# A lower bound for every wave function made of electron pairs in fixed orbitals: 4 electrons in 6 orbitals of [H₂B···H···CH₂CH₃]⁺ with H1 1.28 Å from B and 1.49 Å from C5

The reacting complex [H₂B···H···CH₂CH₃]⁺, with H1 1.28 Å from B and 1.49 Å from C5, in a straight line. Bond lengths in Å: B–H4 1.16. We keep 4 electrons in 6 localized RHF/6-31G* orbitals, and freeze the other 20. Filled in the mean field: 1 = σ(B–H1–C5), 2 = σ(B–H4). Empty: 3 = σ*(H1–C5), 4 = p(B), 5 = σ*(H1–B), 6 = σ*(B–H4). Only h_pp and the Coulomb and exchange integrals are kept, as no others matter below.

H = Σ h_pq E_pq + ½ Σ (pq|rs) (E_pq E_rs − δ_qr E_ps), where E_pq = a†_p↑ a_q↑ + a†_p↓ a_q↓. It is defined by these rounded integrals, in units of 5 millihartree, with h_pq = h_qp and (pq|rs) = (qp|rs) = (rs|pq). Any others are zero.
h11 = −408, h22 = −408, h33 = −227, h44 = −317, h55 = −273, h66 = −242
(11|11) = 118, (11|22) = 59, (11|33) = 88, (11|44) = 70, (11|55) = 104, (11|66) = 61, (22|22) = 130, (22|33) = 39, (22|44) = 83, (22|55) = 78, (22|66) = 120, (33|33) = 121, (33|44) = 45, (33|55) = 67, (33|66) = 40, (44|44) = 96, (44|55) = 86, (44|66) = 82, (55|55) = 111, (55|66) = 79, (66|66) = 121
(12|12) = 1, (13|13) = 19, (14|14) = 4, (15|15) = 23, (16|16) = 2, (23|23) = 1, (24|24) = 7, (25|25) = 5, (26|26) = 28, (35|35) = 5, (45|45) = 6, (46|46) = 6, (56|56) = 5

Proved bounds are rounded outwards, the gaps between them come from the printed numbers, and a number after “at most” is rounded up. Means, estimates and other approximate numbers below are rounded one at a time, so a list of them can miss its exact total in the last digit, and one that shows as zero may just be small.

Let E be the lowest energy of 4 electrons among states in which each of these orbitals is either empty or doubly occupied (seniority zero). They include perfect pairing, the antisymmetrized geminal power and pair coupled cluster in these orbitals, so a lower bound on E limits the expectation value of H in any of those wave functions.

## Pairs as hard-core bosons

Let b_p = a_p↓ a_p↑ and N_p = b_p†b_p, which is 0 or 1. The b of different orbitals commute, and b_p b_p† = 1 − N_p. On these states
H = Σ_p (2 h_pp + (pp|pp)) N_p + Σ_{p<q} (4 (pp|qq) − 2 K_pq) N_p N_q + Σ_{p<q} K_pq (b_p†b_q + b_q†b_p),
with K_pq = (pq|pq). Count departures from the mean-field state Φ by x_i = 1 − N_i for its filled orbitals and x_a = N_a for its empty ones. Then the first two sums are
D = −1150 + 464 x1 + 452 x2 + 135 x3 + 52 x4 + 237 x5 + 301 x6 + 234 x1x2 − 314 x1x3 − 272 x1x4 − 370 x1x5 − 240 x1x6 − 154 x2x3 − 318 x2x4 − 302 x2x5 − 424 x2x6 + 180 x3x4 + 258 x3x5 + 160 x3x6 + 332 x4x5 + 316 x4x6 + 306 x5x6

## A trial state

Moving a pair from i to a raises D by some Δ. If that were the only excitation, it would have the amplitude −t, with t = K/(Δ/2 + √(Δ²/4 + K²)), and would lower the energy by K t. These are the main ones.

| i → a | K | Δ | t | K t |
| --- | --- | --- | --- | --- |
| 1 → 3 | 19 | 285 | 0.0664 | 1.26 |
| 1 → 4 | 4 | 244 | 0.0164 | 0.07 |
| 1 → 5 | 23 | 331 | 0.069 | 1.59 |
| 1 → 6 | 2 | 525 | 0.004 | 0.01 |
| 2 → 3 | 1 | 433 | 0.002 | 0.00 |
| 2 → 4 | 7 | 186 | 0.0376 | 0.26 |
| 2 → 5 | 5 | 387 | 0.0129 | 0.06 |
| 2 → 6 | 28 | 329 | 0.0845 | 2.37 |

Tuning the amplitudes numerically for the lowest energy gives
ψ = exp(−0.06 b3†b1 − 0.01 b4†b1 − 0.07 b5†b1 − 0.03 b4†b2 − 0.01 b5†b2 − 0.08 b6†b2) Φ.
Summing exactly over its 13 configurations gives ⟨x⟩ ≈ (0.009, 0.007, 0.004, 0.001, 0.005, 0.006). D has the mean −1145.05 and the hops −10.40, both rounded up, so E ≤ −1155.45.

## A nearly linear bound on D

The squares will need a positive multiple of each x, so first get rid of most of D's products. They are large, but they are nearly those of the square of the total charge. With y_i = −x_i and y_a = x_a, the sum Σ y is zero, so we may subtract (Σ λ_p y_p)(Σ y). That takes λ_p + λ_q from the coefficient of each y_p y_q, and λ_p from that of x_p, as x² = x. If every y_p y_q had the same coefficient, taking each λ to be half of it would remove them all. In general we tune the λ numerically for the best final bound, together with the bounds on the products that remain. That tuning allows the square of any combination of the b, or of the b†, and not only the simpler squares in the next section. Tuning the λ, with general squares and nothing rounded, reaches a lower bound of about −1155.55 (computed, not proved). With
λ = (106, 128, 26, 158, 174, 134),
D = −1150 + 358 x1 + 324 x2 + 109 x3 − 106 x4 + 63 x5 + 167 x6 − 182 x1x3 − 8 x1x4 − 90 x1x5 − 32 x2x4 − 162 x2x6 − 4 x3x4 + 58 x3x5 + 24 x4x6 − 2 x5x6
Drop the positive products. Bound each negative one by its own x, using x_p (1 − x_q) ≥ 0:
−182 x1x3 ≥ −182 x3, −8 x1x4 ≥ −8 x4, −90 x1x5 ≥ −90 x5, −32 x2x4 ≥ −32 x4, −162 x2x6 ≥ −162 x6, −4 x3x4 ≥ −4 x4, −2 x5x6 ≥ −2 x5
That leaves
D ≥ −1150 + 358 x1 + 324 x2 − 73 x3 − 150 x4 − 29 x5 + 5 x6

## Squares that vanish to first order

To first order in its amplitudes, a state like ψ is annihilated by B_i = b_i† + Σ_a t_ia b_a† and by B_a = b_a + Σ_i t_ia b_i. Subtract Σ z_p B_p†B_p from H. That removes the hop between i and a exactly if t_ia = K_ia/(z_i + z_a). The squares of the B also contain z_p x_p + r_p (1 − x_p), where r_p = Σ_q z_q t_pq², which we round up, and the r are what lowers the bound. A hop c between two filled or two empty orbitals becomes a square when |c| (x_p + x_q) is added, so that is taken from the x too. The z should be as large as all this allows. Subtracting μ Σ y trades the filled orbitals' coefficients against the empty ones'. The numerically tuned value μ = −243 leaves room for
z = (116.3, 82.4, 165.8, 81.5, 199.5, 238)
B1 = b1† + (19/282.1) b3† + (4/197.8) b4† + (23/315.8) b5† + (2/354.3) b6†
B2 = b2† + (1/248.2) b3† + (7/163.9) b4† + (5/281.9) b5† + (28/320.4) b6†
B3 = b3 + (19/282.1) b1 + (1/248.2) b2
B4 = b4 + (4/197.8) b1 + (7/163.9) b2
B5 = b5 + (23/315.8) b1 + (5/281.9) b2
B6 = b6 + (2/354.3) b1 + (28/320.4) b2

The squares' cross terms also change the hops between two filled or two empty orbitals, to c = K_pq − Σ_s z_s t_ps t_qs. The table below adds up their unrounded sizes for each orbital, and rounds up. The c are about
0.51 for 1–2, −0.17 for 3–4, 4.42 for 3–5, −0.07 for 3–6, 5.77 for 4–5, 5.68 for 4–6, 4.82 for 5–6

| orbital | coefficient of x, with μ | z | r | sizes of its leftover hops | what is left |
| --- | --- | --- | --- | --- | --- |
| 1 | 115 | 116.3 | 1.852 | 0.51 | 0.042 |
| 2 | 81 | 82.4 | 2.032 | 0.51 | 0.122 |
| 3 | 170 | 165.8 | 0.529 | 4.67 | 0.059 |
| 4 | 93 | 81.5 | 0.198 | 11.62 | 0.078 |
| 5 | 214 | 199.5 | 0.643 | 15.02 | 0.123 |
| 6 | 248 | 238 | 0.634 | 10.58 | 0.054 |

No leftover is negative. Hence E ≥ −1150 − 1.852 − 2.032 − 0.529 − 0.198 − 0.643 − 0.634 = −1155.888.

The lower bound is at most 0.44 below the upper bound. Evaluating each nonnegative part in ψ shows where that slack lies.

| part | slack |
| --- | --- |
| the squares for the filled orbitals | 0.06 |
| the squares for the empty orbitals | 0.07 |
| the squares for the leftover hops | 0.26 |
| the products that were dropped or bounded | 0.03 |
| the leftover terms in x, and rounding | 0.00 |
| rounding of the total and of the rows above | 0.02 |

## Putting the other hops to work

A hop K between two filled or two empty orbitals was paid for by the plain square of b_p + b_q or its adjoint, which doesn't vanish on ψ. Use the square of B_p + B_q instead. It pays for part of the main hops as well, and should win back up to about K Σ_s (t_ps + t_qs)².

| hop | K | estimated gain |
| --- | --- | --- |
| 1–2 | 1 | 0.03 |
| 3–5 | 5 | 0.10 |
| 4–5 | 6 | 0.07 |
| 4–6 | 6 | 0.11 |
| 5–6 | 5 | 0.09 |

Do this for 1–2, 3–5, 4–5, 4–6 and 5–6. So subtract Σ Z_pq B_p†B_q, where the matrix Z has z on its diagonal and these K off it, and is positive definite. The amplitudes must now solve Σ_j Z_ij t_ja + Σ_b t_ib Z_ba = K_ia, and r_p = Σ t_pq Z_qs t_sp. With μ = −238, take
z = (121.2, 87.4, 164.7, 87.5, 208.6, 243.1)
B1 = b1† + 0.0652 b3† + 0.0169 b4† + 0.0683 b5† + 0.004 b6†
B2 = b2† + 0.0034 b3† + 0.0366 b4† + 0.0144 b5† + 0.0838 b6†
B3 = b3 + 0.0652 b1 + 0.0034 b2
B4 = b4 + 0.0169 b1 + 0.0366 b2
B5 = b5 + 0.0683 b1 + 0.0144 b2
B6 = b6 + 0.004 b1 + 0.0838 b2

The squares' cross terms also change the hops between two filled or two empty orbitals, to c = K_pq − Z_pq − Σ t_ps Z_su t_uq. The table below adds up their unrounded sizes for each orbital, and rounds up. The c are about
−0.44 for 1–2, −0.15 for 3–4, −0.55 for 3–5, −0.06 for 3–6, −0.19 for 4–5, −0.28 for 4–6, −0.14 for 5–6

| orbital | coefficient of x, with μ | z | r | sizes of its leftover hops | what is left |
| --- | --- | --- | --- | --- | --- |
| 1 | 120 | 121.2 | 1.765 | 0.44 | 0.125 |
| 2 | 86 | 87.4 | 1.926 | 0.44 | 0.086 |
| 3 | 165 | 164.7 | 0.517 | 0.76 | 0.057 |
| 4 | 88 | 87.5 | 0.153 | 0.62 | 0.033 |
| 5 | 209 | 208.6 | 0.586 | 0.88 | 0.106 |
| 6 | 243 | 243.1 | 0.617 | 0.49 | 0.027 |

No leftover is negative. Rounding the amplitudes leaves hops between filled and empty orbitals whose sizes add up to at most 0.082. Hence E ≥ −1150 − 1.765 − 1.926 − 0.517 − 0.153 − 0.586 − 0.617 − 0.082 = −1155.646.

The lower bound is at most 0.20 below the upper bound. Evaluating each nonnegative part in ψ shows where that slack lies.

| part | slack |
| --- | --- |
| the squares for the filled orbitals | 0.03 |
| the squares for the empty orbitals | 0.03 |
| the squares for the leftover hops | 0.01 |
| the products that were dropped or bounded | 0.03 |
| the leftover terms in x, and rounding | 0.08 |
| rounding of the total and of the rows above | 0.02 |

## Testing a natural-orbital functional

Piris's functional PNOF7 prescribes the means of x_p x_q and b_p†b_q directly, without a wave function. Pair the orbitals as 1–5 and 2–6, and let φ_p = √(⟨x_p⟩(1 − ⟨x_p⟩)). The two orbitals of a pair are excited together, with ⟨b_i†b_a⟩ = −φ_i. Orbitals of different pairs are excited independently, and yet have ⟨b_p†b_q⟩ = −φ_p φ_q. With ⟨x⟩ = 0.005 and 0.008 for the pairs, which is near its minimum, and 0 for any other orbital, its energy is about −1154.11. That is above the proved bound, so this test doesn't rule these means out.

## Result

So, rounding outwards, −1155.65 ≤ E ≤ −1155.45 is proved for this Hamiltonian. The window is 0.20 wide (about 1.0 millihartree), against the 5.45 by which the upper bound lies below the mean-field determinant. Diagonalizing in floating point gives E ≈ −1155.49, which isn't part of the proof.

# The same method for 4 electrons in 6 orbitals of [H₂B···H···CH₂CH₃]⁺ with H1 2.46 Å from B and 1.09 Å from C5

The reacting complex [H₂B···H···CH₂CH₃]⁺, with H1 2.46 Å from B and 1.09 Å from C5, in a straight line. Its heavy atoms lie in the xy plane. Bond lengths in Å: B–H4 1.16. We keep 4 electrons in 6 localized RHF/6-31G* orbitals, and freeze the other 20. Filled in the mean field: 1 = σ(H1–C5), 2 = σ(B–H4). Empty: 3 = σ*(H1–C5), 4 = pz(B), 5 = p(B), 6 = σ*(B–H4). Only h_pp and the Coulomb and exchange integrals are kept, as no others matter below.

H = Σ h_pq E_pq + ½ Σ (pq|rs) (E_pq E_rs − δ_qr E_ps), where E_pq = a†_p↑ a_q↑ + a†_p↓ a_q↓. It is defined by these rounded integrals, in units of 5 millihartree, with h_pq = h_qp and (pq|rs) = (qp|rs) = (rs|pq). Any others are zero.
h11 = −368, h22 = −385, h33 = −186, h44 = −281, h55 = −294, h66 = −218
(11|11) = 132, (11|22) = 35, (11|33) = 124, (11|44) = 39, (11|55) = 49, (11|66) = 35, (22|22) = 131, (22|33) = 33, (22|44) = 85, (22|55) = 83, (22|66) = 121, (33|33) = 128, (33|44) = 37, (33|55) = 47, (33|66) = 33, (44|44) = 96, (44|55) = 87, (44|66) = 81, (55|55) = 101, (55|66) = 80, (66|66) = 124
(13|13) = 30, (15|15) = 4, (24|24) = 8, (25|25) = 8, (26|26) = 29, (35|35) = 1, (45|45) = 6, (46|46) = 6, (56|56) = 6

Let E be the lowest energy of 4 electrons among states in which each of these orbitals is either empty or doubly occupied (seniority zero).

## Pairs as hard-core bosons

On these states
H = Σ_p (2 h_pp + (pp|pp)) N_p + Σ_{p<q} (4 (pp|qq) − 2 K_pq) N_p N_q + Σ_{p<q} K_pq (b_p†b_q + b_q†b_p),
with K_pq = (pq|pq). Count departures from the mean-field state Φ by x_i = 1 − N_i for its filled orbitals and x_a = N_a for its empty ones. Then the first two sums are
D = −1103 + 464 x1 + 499 x2 + 324 x3 + 14 x4 + 17 x5 + 254 x6 + 140 x1x2 − 436 x1x3 − 156 x1x4 − 188 x1x5 − 140 x1x6 − 132 x2x3 − 324 x2x4 − 316 x2x5 − 426 x2x6 + 148 x3x4 + 186 x3x5 + 132 x3x6 + 336 x4x5 + 312 x4x6 + 308 x5x6

## A trial state

| i → a | K | Δ | t | K t |
| --- | --- | --- | --- | --- |
| 1 → 3 | 30 | 352 | 0.0846 | 2.54 |
| 1 → 5 | 4 | 293 | 0.0136 | 0.05 |
| 2 → 4 | 8 | 189 | 0.042 | 0.34 |
| 2 → 5 | 8 | 200 | 0.040 | 0.32 |
| 2 → 6 | 29 | 327 | 0.088 | 2.55 |

Tuning the amplitudes numerically for the lowest energy gives
ψ = exp(−0.08 b3†b1 − 0.01 b5†b1 − 0.04 b4†b2 − 0.04 b5†b2 − 0.09 b6†b2) Φ.
Summing exactly over its 11 configurations gives ⟨x⟩ ≈ (0.006, 0.011, 0.006, 0.002, 0.002, 0.008). D has the mean −1097.498 and the hops −11.169, both rounded up, so E ≤ −1108.66.

## A nearly linear bound on D

With y_i = −x_i and y_a = x_a, the sum Σ y is zero, so we may subtract (Σ λ_p y_p)(Σ y). Tuning the λ, with general squares and nothing rounded, reaches a lower bound of about −1108.70 (computed, not proved). With
λ = (10, 130, 2, 146, 178, 130),
D = −1103 + 454 x1 + 369 x2 + 322 x3 − 132 x4 − 161 x5 + 124 x6 − 424 x1x3 − 48 x2x4 − 8 x2x5 − 166 x2x6 + 6 x3x5 + 12 x4x5 + 36 x4x6
Drop the positive products. Bound each negative one by its own x, using x_p (1 − x_q) ≥ 0:
−424 x1x3 ≥ −424 x3, −48 x2x4 ≥ −48 x4, −8 x2x5 ≥ −8 x5, −166 x2x6 ≥ −166 x6
That leaves
D ≥ −1103 + 454 x1 + 369 x2 − 102 x3 − 180 x4 − 169 x5 − 42 x6

## Squares that vanish to first order

Subtract Σ z_p B_p†B_p from H. That removes the hop between i and a exactly if t_ia = K_ia/(z_i + z_a). The numerically tuned value μ = −281 leaves room for
z = (174.2, 90.1, 179.4, 89.6, 99.8, 228.4)
B1 = b1† + (30/353.6) b3† + (4/274) b5†
B2 = b2† + (8/179.7) b4† + (8/189.9) b5† + (29/318.5) b6†
B3 = b3 + (30/353.6) b1
B4 = b4 + (8/179.7) b2
B5 = b5 + (4/274) b1 + (8/189.9) b2
B6 = b6 + (29/318.5) b2

The squares' cross terms also change the hops between two filled or two empty orbitals, to c = K_pq − Σ_s z_s t_ps t_qs. The table below adds up their unrounded sizes for each orbital, and rounds up. The c are about
−0.06 for 1–2, 0.00 for 3–4, 0.78 for 3–5, 0.00 for 3–6, 5.83 for 4–5, 5.63 for 4–6, 5.65 for 5–6

| orbital | coefficient of x, with μ | z | r | sizes of its leftover hops | what is left |
| --- | --- | --- | --- | --- | --- |
| 1 | 173 | 174.2 | 1.313 | 0.07 | 0.043 |
| 2 | 88 | 90.1 | 2.249 | 0.07 | 0.079 |
| 3 | 179 | 179.4 | 1.254 | 0.79 | 0.064 |
| 4 | 101 | 89.6 | 0.179 | 11.47 | 0.109 |
| 5 | 112 | 99.8 | 0.198 | 12.27 | 0.128 |
| 6 | 239 | 228.4 | 0.747 | 11.29 | 0.057 |

No leftover is negative. Hence E ≥ −1103 − 1.313 − 2.249 − 1.254 − 0.179 − 0.198 − 0.747 = −1108.94.

The lower bound is at most 0.28 below the upper bound.

| part | slack |
| --- | --- |
| the squares for the filled orbitals | 0.02 |
| the squares for the empty orbitals | 0.01 |
| the squares for the leftover hops | 0.24 |
| the products that were dropped or bounded | 0.00 |
| the leftover terms in x, and rounding | 0.01 |

## Putting the other hops to work

A hop K between two filled or two empty orbitals was paid for by the plain square of b_p + b_q or its adjoint, which doesn't vanish on ψ. Use the square of B_p + B_q instead.

| hop | K | estimated gain |
| --- | --- | --- |
| 3–5 | 1 | 0.01 |
| 4–5 | 6 | 0.05 |
| 4–6 | 6 | 0.11 |
| 5–6 | 6 | 0.11 |

Do this for 3–5, 4–5, 4–6 and 5–6. So subtract Σ Z_pq B_p†B_q, where the matrix Z has z on its diagonal and these K off it, and is positive definite. The amplitudes must now solve Σ_j Z_ij t_ja + Σ_b t_ib Z_ba = K_ia, and r_p = Σ t_pq Z_qs t_sp. With μ = −275, take
z = (180.1, 96, 174, 94.6, 105.4, 233)
B1 = b1† + 0.0847 b3† − 0.0003 b4† + 0.0137 b5† − 0.0002 b6†
B2 = b2† − 0.0001 b3† + 0.0381 b4† + 0.036 b5† + 0.0868 b6†
B3 = b3 + 0.0847 b1 − 0.0001 b2
B4 = b4 − 0.0003 b1 + 0.0381 b2
B5 = b5 + 0.0137 b1 + 0.036 b2
B6 = b6 − 0.0002 b1 + 0.0868 b2

The squares' cross terms also change the hops between two filled or two empty orbitals, to c = K_pq − Z_pq − Σ t_ps Z_su t_uq. The table below adds up their unrounded sizes for each orbital, and rounds up. The c are about
−0.06 for 1–2, 0.00 for 3–4, −0.21 for 3–5, 0.00 for 3–6, −0.13 for 4–5, −0.32 for 4–6, −0.30 for 5–6

| orbital | coefficient of x, with μ | z | r | sizes of its leftover hops | what is left |
| --- | --- | --- | --- | --- | --- |
| 1 | 179 | 180.1 | 1.271 | 0.06 | 0.111 |
| 2 | 94 | 96 | 2.124 | 0.06 | 0.064 |
| 3 | 173 | 174 | 1.293 | 0.22 | 0.073 |
| 4 | 95 | 94.6 | 0.14 | 0.46 | 0.08 |
| 5 | 106 | 105.4 | 0.159 | 0.64 | 0.119 |
| 6 | 233 | 233 | 0.724 | 0.63 | 0.094 |

No leftover is negative. Rounding the amplitudes leaves hops between filled and empty orbitals whose sizes add up to at most 0.029. Hence E ≥ −1103 − 1.271 − 2.124 − 1.293 − 0.14 − 0.159 − 0.724 − 0.029 = −1108.74.

The lower bound is at most 0.08 below the upper bound.

| part | slack |
| --- | --- |
| the squares for the filled orbitals | 0.02 |
| the squares for the empty orbitals | 0.01 |
| the squares for the leftover hops | 0.00 |
| the products that were dropped or bounded | 0.00 |
| the leftover terms in x, and rounding | 0.04 |
| rounding of the total and of the rows above | 0.01 |

## Testing a natural-orbital functional

Piris's functional PNOF7 prescribes the means of x_p x_q and b_p†b_q directly, without a wave function. Pair the orbitals as 1–3 and 2–6, and let φ_p = √(⟨x_p⟩(1 − ⟨x_p⟩)). With ⟨x⟩ = 0.007 and 0.008 for the pairs, which is near its minimum, and 0 for any other orbital, its energy is about −1108.09. That is above the proved bound, so this test doesn't rule these means out.

## Result

So −1108.74 ≤ E ≤ −1108.66 is proved for this Hamiltonian. The window is 0.08 wide (about 0.40 millihartree), against the 5.66 by which the upper bound lies below the mean-field determinant. Diagonalizing in floating point gives E ≈ −1108.69, which isn't part of the proof.